The kinetic energy of 2-aminothiophene from density matrices under an energy cap

2-Aminothiophene, C₄H₅NS, is the planar ring S–C(NH₂)–CH–CH–CH, numbered 1 to 5 in that order, with N6 on C2. The ring atoms lie on a circle in the yz plane, with z pointing from its centre to S1 and numbers increasing from +z towards +y, and outside bonds are radial (120° angles within substituents). It has S1–C2 = 1.73, C2–C3 = 1.40, C3–C4 = 1.42, C4–C5 = 1.38, C5–S1 = 1.73, C2–N6 = 1.37, N–H = 1.01 and C–H = 1.09 Å. Ĥ is the Coulomb Hamiltonian of 8 π electrons (44 more are frozen) in 6 orbitals: π₁² π₂² π₃² π₄² of Hartree–Fock (RHF) in cc-pVDZ, and the 2 virtual π combinations closest to the STO-3G space. Its rounded integrals define a finite-basis problem, not the continuum one. Energies are in mEh, with totals counted from E(RHF) = −606.334 Eh. The Fock levels are π₁ −545 (30% each on C2 and N6), π₂ −452 (44% on N6), π₃ −335 (52% on S1), π₄ −272 (33% on C5), π₅ 245 (35% on C2) and π₆ 373 (36% on C4). Percentages are uncertified weights of orbitals on atoms and, below, of vectors in excitations i → a of the RHF determinant (only the largest are listed).

ψ is the lowest of 105 ¹A′ states (in Cs), and A is the kinetic energy, ½Σp² over the 8 active electrons (in Eh). Operators are projected on these states. Enclose ⟨A⟩ in ψ by semidefinite programs over the 372 elements of the one- and two-electron density matrices, given the electron number N, the spin S and an upper bound U on the energy. Bounds are rounded outwards. Widths are taken from the printed bounds; other table entries, intermediate steps and diagnostics use unrounded values.

The one-electron matrix of A has the rounded eigenvalues 0.927, 1.077, 1.373, 1.702, 2.237, 2.508. Filling the unrounded ones from either end with 4 pairs gives A₋ = 10.15 ≤ A ≤ A₊ = 15.65. Shell by shell, RHF gives 2×1.185 (π₁) + 2×1.369 (π₂) + 2×1.465 (π₃) + 2×1.273 (π₄) ≈ 10.58. Every state has ⟨O†O⟩ ≥ 0 for O ~ aa (D), a†a† (Q) and a†a (G), and ⟨O†O + OO†⟩ ≥ 0 for aaa (T1) and a†aa (T2). For O ~ a†a that keep its spin and spatial symmetry, the eigenstate ψ also obeys 15 Brillouin equations ⟨[Ĥ, O]⟩ = 0 (B) and, being the lowest, stability, ⟨[O†, [Ĥ, O]]⟩ ≥ 0 (St). So ⟨A⟩ lies between the extremes of A over all density matrices that pass these tests and have ⟨Ĥ⟩ ≤ U; no gap is needed. With U = −43.03, from full CI, verified dual solutions give these intervals, whose widths are in units of 0.145, the distance from RHF's 10.585 to the uncertified true 10.730:
conditions | largest block | seconds | energy ≥ | ⟨A⟩ | width
D and occupations ≤ 2 | 21 | 0.43 | −2039 | [10.15, 15.65] | 38
DQ | 21 | 0.71 | −81 | [10.41, 11.51] | 7.6
DQG | 36 | 1.4 | −45.6 | [10.62, 10.86] | 1.7
DQG + B | 36 | 1.4 | −45.6 | [10.66, 10.83] | 1.2
DQG + T1 + T2 | 216 | 27 | −43.048 | [10.720, 10.740] | 0.14
DQG + T1 + T2 + B | 216 | 26 | −43.048 | [10.723, 10.737] | 0.097

B removes 29% of the DQG width. It cannot raise the energy bound, since the relaxed set is closed under orbital rotations. T1 and T2 take the distance from that bound to U from 2.57 to 0.018, for which a square-root law predicts a width of 0.24×√(0.018/2.57) ≈ 0.020; it is 0.02. Keeping occupations between 0 and 2, DQG + B gives [10.65, 10.85] without D, [10.60, 10.95] without Q and [10.56, 11.45] without G.

On states of this N and S, with the squares O†O sorted by O's spin, the DQG certificates read, with rounded multipliers, A − 10.62 ⪰ 0.0209(U − Ĥ) + squares, whose mean in ψ includes 34% from singlet G, 28% from singlet Q and 16% from triplet G; and 10.86 − A ⪰ 0.0258(U − Ĥ) + squares, whose mean in ψ includes 31% from singlet G, 25% from singlet Q and 19% from triplet G. DQG's extreme one-electron density matrices (uncertified) differ most in:
element | of A | at the minimum | in ψ | at the maximum
π₃–π₅ | 0.318 | −0.056 | 0.015 | 0.084
π₁–π₅ | 0.253 | −0.045 | −0.006 | 0.028
π₄–π₅ | 0.077 | 0.004 | 0.034 | 0.060
π₅ | 2.283 | 0.055 | 0.069 | 0.104
The minimum has |⟨[Ĥ, O]⟩| = 55 for the rotation of π₃ into π₅, and a violated doublet T2 condition, led by a†(π₄) a(π₃) a(π₅). The maximum has |⟨[Ĥ, O]⟩| = 51 for the rotation of π₃ into π₅, and a violated doublet T2 condition, led by a†(π₄) a(π₃) a(π₅).

Looser caps give these intervals, beside the extremes over genuine states under the same cap:
cap U | all ¹A′ states (uncertified) | DQG | DQG + B | DQG + B + St
none | – | [10.15, 15.65] | [10.54, 15.24] | [10.56, 13.36]
0 (RHF) | [10.36, 11.32] | [10.35, 11.34] | [10.55, 11.21] | [10.56, 11.21]
−41.8 (CISD) | [10.65, 10.82] | [10.60, 10.89] | [10.65, 10.85] | [10.65, 10.85]
−43.03 (full CI) | [10.723, 10.737] | [10.62, 10.86] | [10.66, 10.83] | [10.66, 10.83]

Under the RHF cap, DQG + B gives a narrower interval than perfect knowledge of which density matrices belong to states would. With no cap, B and St leave 51% of DQG's interval, and B alone 85%. The RHF value, 10.5849, is first excluded by DQG, and DQG + T1 + T2 + B proves that correlation in this space raises ⟨A⟩ by 0.138 to 0.153 Eh.